Lower bounds from smaller clusters, for charges (−1, −1, +2, +2, −1) of masses (10, 10, 3, 1, 1)

Five point charges move in continuous three-dimensional space, with H = Σ pᵢ²/2mᵢ + Σᵢ<ⱼ qᵢqⱼ/rᵢⱼ and ħ = 1. Particles 1 to 5 have charges −1, −1, +2, +2, −1 and masses 10, 10, 3, 1, 1. E is the bottom of the spectrum, at zero total momentum, with identical particles symmetric in space. Labels such as 13 name groups of particles. Bound E by splitting H.

Bounds are rounded outwards (lower ones down, upper ones up). Gaps, and percentages of them, come from the printed numbers.

If H is split into pieces, E is at least the sum of their ground energies. An attraction −g/r with kinetic energy νk²/2, where the momentum k is conjugate to the separation, has the ground energy −g²/(2ν). An isolated pair has ν = 1/mᵢ + 1/mⱼ:
attracting pairs | g | ν | energy alone
13, 23 | 2 | 13/30 | −60/13
14, 24 | 2 | 1.1 | −20/11
35 | 2 | 4/3 | −1.5
45 | 2 | 2 | −1

Drop the repulsions (12, 15, 25, 34) and divide each particle's kinetic energy equally among its attractions. Rounded down, the pairs get ν₁₃ = ν₂₃ = 0.1611; ν₁₄ = ν₂₄ = 0.3833; ν₃₅ = 11/18; ν₄₅ = 5/6, so E ≥ −½[2 × 4/0.1611 + 2 × 4/0.3833 + 4/(11/18) + 4/(5/6)] ≥ −40.938. Better, particle 1 gives all to 13; 2 gives all to 23; 3 gives 0.5 to 13 and 0.5 to 23; 4 gives 0.5 to 14 and 0.5 to 24; 5 gives 0.5 to 35 and 0.5 to 45. Then ν₁₃ = ν₂₃ = 4/15; ν₁₄ = ν₂₄ = ν₃₅ = ν₄₅ = 0.5, and E ≥ −½[2 × 4/(4/15) + 4 × 4/0.5] = −31.000.

At zero total momentum p₁ can be eliminated, and any combination Σcₙpₙ with cⱼ − cᵢ = 1 (and c₁ = 0) is conjugate to the separation of i and j. A semidefinite program picks
k₁₃ = 0.5p₂ + p₃ + 0.323p₄ + 0.459p₅, ν₁₃ = 0.332
k₁₄ = 0.172p₂ + 0.111p₃ + p₄ + 0.254p₅, ν₁₄ = 0.567
k₂₃ = −0.5p₂ + 0.5p₃ − 0.177p₄ − 0.041p₅, ν₂₃ = 0.332
k₂₄ = −0.172p₂ − 0.061p₃ + 0.828p₄ + 0.082p₅, ν₂₄ = 0.567
k₃₅ = −0.104p₃ + 0.08p₄ + 0.896p₅, ν₃₅ = 0.757
k₄₅ = 0.021p₃ − 0.332p₄ + 0.668p₅, ν₄₅ = 0.85
To three decimals, Σνk² is 0.2p₂² + 0.433p₃² + 1.099p₄² + 1.098p₅² + 0.2p₂·p₃ + 0.2p₂·p₄ + 0.2p₂·p₅ + 0.2p₃·p₄ + 0.2p₃·p₅ + 0.2p₄·p₅, and twice the kinetic energy is 0.2p₂² + 0.433p₃² + 1.1p₄² + 1.1p₅² + 0.2p₂·p₃ + 0.2p₂·p₄ + 0.2p₂·p₅ + 0.2p₃·p₄ + 0.2p₃·p₅ + 0.2p₄·p₅. Unrounded, the latter minus the former is positive semidefinite. So E ≥ −½[2 × 4/0.332 + 2 × 4/0.567 + 4/0.757 + 4/0.85] ≥ −24.098.

A triple can also keep part of a repulsion. Each takes a positive part of the kinetic form, which fixes its three ν (rounded here, with their shares of the isolated values; the rest of each is spent in triples that lack that pair). Its energy is at least inf (hφ)/φ for its Hamiltonian h and any φ > 0 (Barta). Here log φ is a polynomial of 255 terms in compactified distances, and Bernstein expansions verify the infimum. With optimized shares:
134 (and likewise 234): potential −0.96/r₁₃ − 1.62/r₁₄ + 1.46/r₃₄, with ν₁₃ = 0.1822 (42%), ν₁₄ = 0.5041 (46%), ν₃₄ = 0.3021 (23%). Its pair 14 alone would have −2.603, and the triple is above −2.6235.
123: potential −0.84/r₁₃ − 0.84/r₂₃ + 1/r₁₂, with ν₁₃ = 0.1720 (40%), ν₂₃ = 0.1720 (40%), ν₁₂ = 0.0061 (3.1%). Its pair 13 alone would have −2.051, and the triple is above −2.0639.
135 (and likewise 235): potential −0.2/r₁₃ − 0.51/r₃₅ + 0.46/r₁₅, with ν₁₃ = 0.04016 (9.3%), ν₃₅ = 0.24962 (19%), ν₁₅ = 0.09456 (8.6%). Its pair 35 alone would have −0.5210, and the triple is above −0.5329.
145 (and likewise 245): potential −0.38/r₁₄ − 0.5/r₄₅ + 0.54/r₁₅, with ν₁₄ = 0.1700 (15%), ν₄₅ = 0.2943 (15%), ν₁₅ = 0.0213 (1.9%). Its pair 14 alone would have −0.4247, and the triple is above −0.4285.
345: potential −0.98/r₃₅ − 1/r₄₅ + 1.08/r₃₄, with ν₃₅ = 0.6741 (51%), ν₄₅ = 0.7717 (39%), ν₃₄ = 0.0033 (0.25%). Its pair 35 alone would have −0.7124, and the triple is above −0.7669.
No attraction goes to 124. So E ≥ −2 × 2.6235 − 2.0639 − 2 × 0.5329 − 2 × 0.4285 − 0.7669 ≥ −10.001.

From above, the separately calculated fragments 123 + 45 give E ≤ −8.164, which 300 correlated Gaussians don't improve. Relative to that energy:
pieces | E ≥ | gap | seconds
pairs, equal shares | −40.938 | 401% | –
pairs, tuned shares | −31.000 | 280% | –
pairs, mixed momenta | −24.098 | 195% | 0.04
triples | −10.001 | 23% | 120
Thus −10.001 ≤ E ≤ −8.164, from the row for triples. Triples close 88% of the gap that pairs leave.

The rest is uncertified. The triples' own trial energies add up to −9.905, so up to about 5.2% of their gap comes from bounding them, and the rest from the splitting. With the repulsions dropped, the best triples would give about −23.2. The last column is the loss, relative to |E|, of the best splitting without that triple and its copies.
triple | loss without it
134 (×2) | 51%
123 | 31%
135 (×2) | 8.9%
145 (×2) | 9.0%
345 | 11%